11 repelling beads joined by 16 springs

Classical beads a to k move in three dimensions. Each of the springs ab, ai, ak, bc, bk, cd, cj, ck, de, ef, eh, ej, fg, fh, gh, gi has the energy r²/2, and each of the 55 pairs of beads adds 1/r, r being their distance. Springs can cross. Enclose the lowest energy E₀.

Bounds are rounded outwards (lower ones down, upper ones up), the best c down, and energies in other dimensions up. Unless stated otherwise, gaps come from the printed bounds, and shares of the gap are rounded so that they add up.

For any w > 0, 1/r ≥ m(w) − wr²/2 with m = (3/2)w^(1/3), and equality at w = 1/r³. Giving each pair a weight w leaves Σ m(w) plus a quadratic form in the positions, with the matrix Ω = L − L(w), where L is the springs' graph Laplacian and L(w) that of the weights. So Ω ⪰ 0 proves E₀ ≥ Σ m(w).

Equal weights. The degrees are 3, 3, 4, 2, 4, 3, 3, 3, 2, 2, 3, and det(λ − L) = λ(λ − 2)²(λ − 4)²(λ − 5)(λ² − 4λ + 2)(λ³ − 11λ² + 34λ − 22). Its lowest nonzero root, 0.5858, must cover the eigenvalue 11w of L(w), so w = 0.05325 (rounded down) and E₀ ≥ 31.03.

Paths. There are 16, 17, 14, 8 pairs at graph distances D = 1, 2, 3, 4. Try w = c/D³. By Cauchy–Schwarz a pair's r² is at most D times the sum of r² along a shortest path, so it loads each spring there by c/D², shared equally among such paths. The loads, divided by c, are
ai gi: 1 + 3/4 + 5/9 + 3/16 = 2.4931
cd cj de ej: 1 + 3/4 + 3/9 + (5/2)/16 = 2.2396
bc ck ef eh: 1 + (5/2)/4 + (5/2)/9 + (7/3)/16 = 2.0486
ab ak fg gh: 1 + (3/2)/4 + (5/2)/9 + (5/3)/16 = 1.7569
bk fh: 1
Loads up to 1 keep Ω ⪰ 0, so c ≈ 0.4011. The unrounded c gives m ≈ 1.1062, 0.5531, 0.3687, 0.2766 and E₀ ≥ 34.47. Testing Ω directly allows c = 0.5153, for 37.48.

Free weights. E is convex in the Gram matrix of the beads, so its minimum in 10 dimensions is easy to find, and its unrounded distances give the best w, here rounded down.
pairs | D | r | w | m | r in 3D
ab ak fg gh | 1 | 1.230 | 0.537 | 1.2192 | 1.23
ai gi | 1 | 1.491 | 0.301 | 1.0053 | 1.49
bc ck ef eh | 1 | 1.329 | 0.425 | 1.1278 | 1.33
bk fh | 1 | 0.899 | 1.37 | 1.6660 | 0.90
cd cj de ej | 1 | 1.383 | 0.377 | 1.0836 | 1.38
ac eg | 2 | 2.049 | 0.116 | 0.7315 | 2.05
ag | 2 | 2.737 | 0.0487 | 0.5478 | 2.74
bd bj df dh dk fj hj jk | 2 | 2.531 | 0.0616 | 0.5924 | 2.42–2.65
bi fi hi ik | 2 | 2.510 | 0.0632 | 0.5975 | 2.51
ce | 2 | 2.190 | 0.0952 | 0.6849 | 2.19
dj | 2 | 1.309 | 0.446 | 1.1460 | 1.30
ad aj dg gj | 3 | 2.980 | 0.0377 | 0.5030 | 2.98
af ah bg gk | 3 | 3.415 | 0.0251 | 0.4392 | 3.42
be cf ch ek | 3 | 3.145 | 0.0321 | 0.4767 | 3.15
ci ei | 3 | 2.843 | 0.0435 | 0.5275 | 2.84
ae cg | 4 | 3.192 | 0.0307 | 0.4697 | 3.19
bf bh fk hk | 4 | 3.763 | 0.0187 | 0.3981 | 3.71–3.82
di ij | 4 | 3.226 | 0.0297 | 0.4645 | 3.23
Ω has the diagonal 1.304, 0.387, 2.046, 0.449, 2.046, 0.387, 1.304, 0.387, 0.999, 0.449, 0.387, and exact elimination finds only the positive pivots 1.30, 0.223, 0.756, 0.158, 0.261, 0.06, 0.103, 0.006, 0.003, 0.002. So E₀ ≥ 40.227. Weights of 14 digits (<0.01 s) give 40.252, and with the best of 150 descents in 3D,
40.252 ≤ E₀ ≤ 40.263.

Relative to the upper bound, the gap is 23% with equal weights, 14% with paths, 6.9% with the best c and 0.027% with free weights. The relaxed optimum spans 5 dimensions (numerically), with Σx² = 19.9, 11.3, 0.857, 0.404, 0.404 along its principal axes. The trial has Σx² = 19.9, 11.3, 1.65. Of the gap, from unrounded values, 0.1% is the quadratic form Ω, and the tangents lose 99.9%, led by the rows of bd (95.6%) and bf (3.1%). The best energies found in 1D (50.678) and in 2D (41.015) obey the same bound.